A particle in a wavy disc with the harmonics 1, 3 and 6

A hard wall follows (ρ cos t, ρ sin t), with ρ = 1 + 0.15 cos t − 0.1 cos 3t + 0.02 cos 6t. Bound the lowest eigenvalue λ of the continuum −∇² inside.

Bounds, including those on the sums u and v, are rounded outwards (lower ones down, upper ones up). Percentages come from the printed bounds.

The area is 1.01645π, so Faber–Krahn gives λ ≥ 5.689. In polar coordinates, these two sums solve −∇²ψ = k²ψ exactly, for k = 2.4 and 2.45:

u = J₀(2.4r) + 0.37 J₁(2.4r) cos θ + 0.06 J₂(2.4r) cos 2θ − 0.63 J₃(2.4r) cos 3θ + 0.33 J₄(2.4r) cos 4θ − 0.45 J₅(2.4r) cos 5θ + 2.4 J₆(2.4r) cos 6θ
v = J₀(2.45r) + 0.38 J₁(2.45r) cos θ + 0.06 J₂(2.45r) cos 2θ − 0.61 J₃(2.45r) cos 3θ + 0.33 J₄(2.45r) cos 4θ − 0.41 J₅(2.45r) cos 5θ + 2 J₆(2.45r) cos 6θ

Along the part of the wall that symmetry doesn't repeat, with each term rounded to four decimals and left out if that gives zero:

t | r | u on the wall | v on the wall
0° | 1.070 | −0.0816 + 0.1774 + 0.0273 − 0.1445 + 0.0266 − 0.0099 + 0.0118 = 0.0071 | −0.1069 + 0.1766 + 0.0277 − 0.1460 + 0.0285 − 0.0099 + 0.0110 = −0.0190
15° | 1.074 | −0.0864 + 0.1704 + 0.0237 − 0.1030 + 0.0135 − 0.0026 = 0.0156 | −0.1116 + 0.1695 + 0.0240 − 0.1041 + 0.0144 − 0.0026 = −0.0104
30° | 1.110 | −0.1263 + 0.1450 + 0.0140 − 0.0150 + 0.0101 − 0.0144 = 0.0134 | −0.1509 + 0.1434 + 0.0141 − 0.0160 + 0.0100 − 0.0134 = −0.0128
45° | 1.177 | −0.1949 + 0.1051 + 0.1235 − 0.0362 + 0.0106 = 0.0081 | −0.2179 + 0.1025 + 0.1242 − 0.0386 + 0.0105 = −0.0193
60° | 1.195 | −0.2121 + 0.0715 − 0.0145 + 0.1797 − 0.0190 − 0.0080 + 0.0215 = 0.0191 | −0.2346 + 0.0695 − 0.0145 + 0.1806 − 0.0202 − 0.0080 + 0.0200 = −0.0072
75° | 1.110 | −0.1258 + 0.0434 − 0.0242 + 0.1101 + 0.0150 − 0.0112 = 0.0073 | −0.1505 + 0.0429 − 0.0245 + 0.1111 + 0.0160 − 0.0112 = −0.0162
90° | 0.980 | 0.0277 − 0.0254 + 0.0198 − 0.0072 = 0.0149 | 0.0020 − 0.0259 + 0.0213 − 0.0067 = −0.0093
105° | 0.890 | 0.1456 − 0.0540 − 0.0199 − 0.0675 + 0.0071 + 0.0042 = 0.0155 | 0.1206 − 0.0549 − 0.0203 − 0.0686 + 0.0076 + 0.0042 = −0.0114
120° | 0.845 | 0.2078 − 0.1063 − 0.0108 − 0.0841 − 0.0059 + 0.0017 + 0.0031 = 0.0055 | 0.1836 − 0.1085 − 0.0110 − 0.0856 − 0.0063 + 0.0017 + 0.0029 = −0.0232
135° | 0.823 | 0.2379 − 0.1513 − 0.0557 − 0.0107 − 0.0021 = 0.0181 | 0.2142 − 0.1547 − 0.0568 − 0.0116 − 0.0021 = −0.0110
150° | 0.850 | 0.2007 − 0.1839 + 0.0109 − 0.0060 − 0.0030 − 0.0032 = 0.0155 | 0.1764 − 0.1876 + 0.0111 − 0.0065 − 0.0030 − 0.0030 = −0.0126
165° | 0.926 | 0.0982 − 0.1975 + 0.0208 + 0.0740 + 0.0081 + 0.0013 = 0.0049 | 0.0728 − 0.2002 + 0.0212 + 0.0752 + 0.0087 + 0.0013 = −0.0210
180° | 0.970 | 0.0405 − 0.1978 + 0.0251 + 0.1166 + 0.0191 + 0.0064 + 0.0068 = 0.0167 | 0.0148 − 0.1995 + 0.0256 + 0.1182 + 0.0205 + 0.0064 + 0.0064 = −0.0076

A fine grid with a bound on the second derivative proves u ≥ 0.0042 and v ≤ −0.0067 on the whole wall. As v(0) = 1, a nodal domain of v lies inside, so λ ≤ 2.45² = 6.0025. If u were negative somewhere inside, that nodal domain would have the level 2.4², and so by Faber–Krahn an area of at least 1.004π. For r ≤ 0.15, |Jₘ(x)| ≤ (x/2)ᵐ/m! gives u ≥ J₀(0.36) − 0.069 > 0. The remaining area 0.99395π is too small. So u is positive, and by Barta λ ≥ 2.4² = 5.76. Linear programs for the coefficients, which must leave a margin for the gaps in the grid, give:

highest order | lower | upper | gap/upper | time
0 | 4.01 | 8.54 | 53% | 0.1 s
1 | 4.57 | 6.73 | 32% | 0.4 s
2 | 4.59 | 6.73 | 32% | 0.4 s
4 | 5.78 | 5.97 | 3.2% | 0.5 s
7 | 5.81 | 5.94 | 2.2% | 0.7 s
11 | 5.862 | 5.886 | 0.41% | 1.1 s
17 | 5.8717 | 5.8767 | 0.085% | 1.6 s

The best lower bound, 5.8717, beats Faber–Krahn by 3.2%.